²⁰Ne in the d5/2–s1/2–d3/2 shell model with a surface delta force, spin 6

²⁰Ne is modelled as two protons and two neutrons outside an inert ¹⁶O core, in the finite basis of the orbits 0d5/2, 1s1/2 and 0d3/2 at ε = 0, 0.9 and 5.1 MeV. They interact only through the surface delta force −4πA δ(Ω₁₂), with all radial integrals set to 1 and A = 0.8 MeV for pairs of isospin 0 and 0.7 MeV for isospin 1. Bound E, the lowest of the 36 levels with spin I = 6.

Bounds are rounded outwards (lower ones down, upper ones up). Gaps come from the printed numbers, and each set of other percentages is rounded to sum to 100%, counting any unlisted rest.

Diagonal elements of the interaction V, in MeV:
d5/2–d5/2, J = 0…5: −2.10, −1.30, −0.48, −0.73, −0.20, −1.14
d5/2–s1/2, J = 2, 3: −0.64, −1.60 (T = 0) and −0.84, 0 (T = 1)
d5/2–d3/2, J = 1…4: −2.88, −1.14, −0.59, −1.14 (T = 0) and 0, −0.24, 0, −0.80 (T = 1)
s1/2–s1/2, J = 0, 1: −0.70, −0.80
s1/2–d3/2, J = 1, 2: −1.60, −0.96 (T = 0) and 0, −0.56 (T = 1)
d3/2–d3/2, J = 0…3: −1.40, −0.96, −0.28, −0.96
Between J = 0 pairs in d5/2, s1/2, d3/2, V ≈ [−2.10, −1.21, −1.71; −1.21, −0.70, −0.99; −1.71, −0.99, −1.40].

Average over all determinants of protons (d5/2)², neutrons (d5/2)². Pair counts times means of the unrounded V, isospin 0 then 1, are (7/3)·(−1.029) + (11/3)·(−0.420) for d5/2–d5/2. With Σε = 0, this centroid, taken without regard to spin, is −3.94.

H is the sum over 6 pairs of V + (ε₁ + ε₂)/3, whose lowest eigenvalues, with their (J, T), are at least −3.740 (1, 0), −3.395 (0, 1), −2.379 (3, 0) and −1.655 (2, 1). So E ≥ 6·(−3.740) ≥ −22.44. By Yang's bound one pair state holds at most 4·22/(2·24) = 11/6 pairs, so filling the multiplets gives E ≥ (11/2)·(−3.740) + (1/2)·(−3.395) ≥ −22.27.

Minimizing ⟨H⟩ over two-body density matrices that obey necessary conditions gives a lower bound. Coupled to good angular momentum, the matrix has 63 entries, with ⟨I²⟩ = 42 (which fixes the spin only on average). D, Q and G require ⟨O†O⟩ ≥ 0 for O = aa, a†a† and a†a, and T1 and T2 require ⟨O†O + OO†⟩ ≥ 0 for a†a†a† and a†a†a, in blocks labelled by the rank and isospin of O. Where a row's optimum clearly violates a block not yet imposed, one is named.
conditions | blocks, largest size | E ≥ | gap | violated eigenvalue | time
D | 10, 5 | −14.23 | 304% | G(0, 1): −0.44 | 30 ms
DQ | 20, 5 | −14.23 | 304% | G(0, 1): −0.44 | 40 ms
DG | 22, 8 | −9.22 | 107% | T2(1/2, 1/2): −0.067 | 70 ms
DQG | 32, 8 | −9.22 | 107% | T2(1/2, 1/2): −0.067 | 80 ms
+T1 | 45, 22 | −9.22 | 107% | T2(1/2, 1/2): −0.067 | 0.2 s
+T2 | 60, 66 | −8.44 | 76% | – | 1 s
From above, diagonalization (52 states, 10 ms) gives −6.49. So −8.44 ≤ E ≤ −6.49 MeV, with the lower bound from the +T2 row, whose own certificate isn't printed. Gaps to that upper bound are shares of 2.55 MeV, the trial state's gain below the centroid.

In the trial state, the DQG certificate's squares make up its gap of 2.73 MeV (G 61%, D 39%). Of its 12 G blocks, these matter most. Listed, from unrounded values, are the lowest eigenvalue at the DQ optimum, the MeV lost if the block is dropped, its squares' value in the trial state, and the main transitions in its leading square.
block | eigenvalue | loss | value | transitions
(0, 1) | −0.44 | 2.1 | <0.001 | 48% d5/2→d5/2, 37% d3/2→d3/2, 15% s1/2→s1/2
(2, 0) | −0.15 | 0.32 | 0.85 | 69% d3/2→s1/2, 16% s1/2→d3/2, 8% s1/2→d5/2
(1, 1) | −0.07 | 0.29 | 0.58 | 42% d3/2→d5/2, 25% d5/2→d5/2, 17% s1/2→s1/2
(1, 0) | −0.01 | 0.022 | 0.24 | 57% d3/2→d3/2, 37% d3/2→d5/2, 5% s1/2→s1/2

The orbits' occupations (uncertified), and the number of pairs in the fullest J = 0 isotriplet:
optimum | d5/2 | s1/2 | d3/2 | pairs
DQ | 3.02 | 0.54 | 0.43 | <0.001
DQG | 3.39 | 0.40 | 0.21 | 0.86
+T1 | 3.39 | 0.40 | 0.21 | 0.86
+T2 | 3.40 | 0.41 | 0.19 | 0.57
diagonalization | 3.31 | 0.53 | 0.16 | 0

With ⟨H⟩ ≤ −6.49 added, the last rung proves that the lowest state has, on average, 2.48 to 3.99 nucleons in d5/2, 0.00 to 1.25 in s1/2 and 0.00 to 0.90 in d3/2.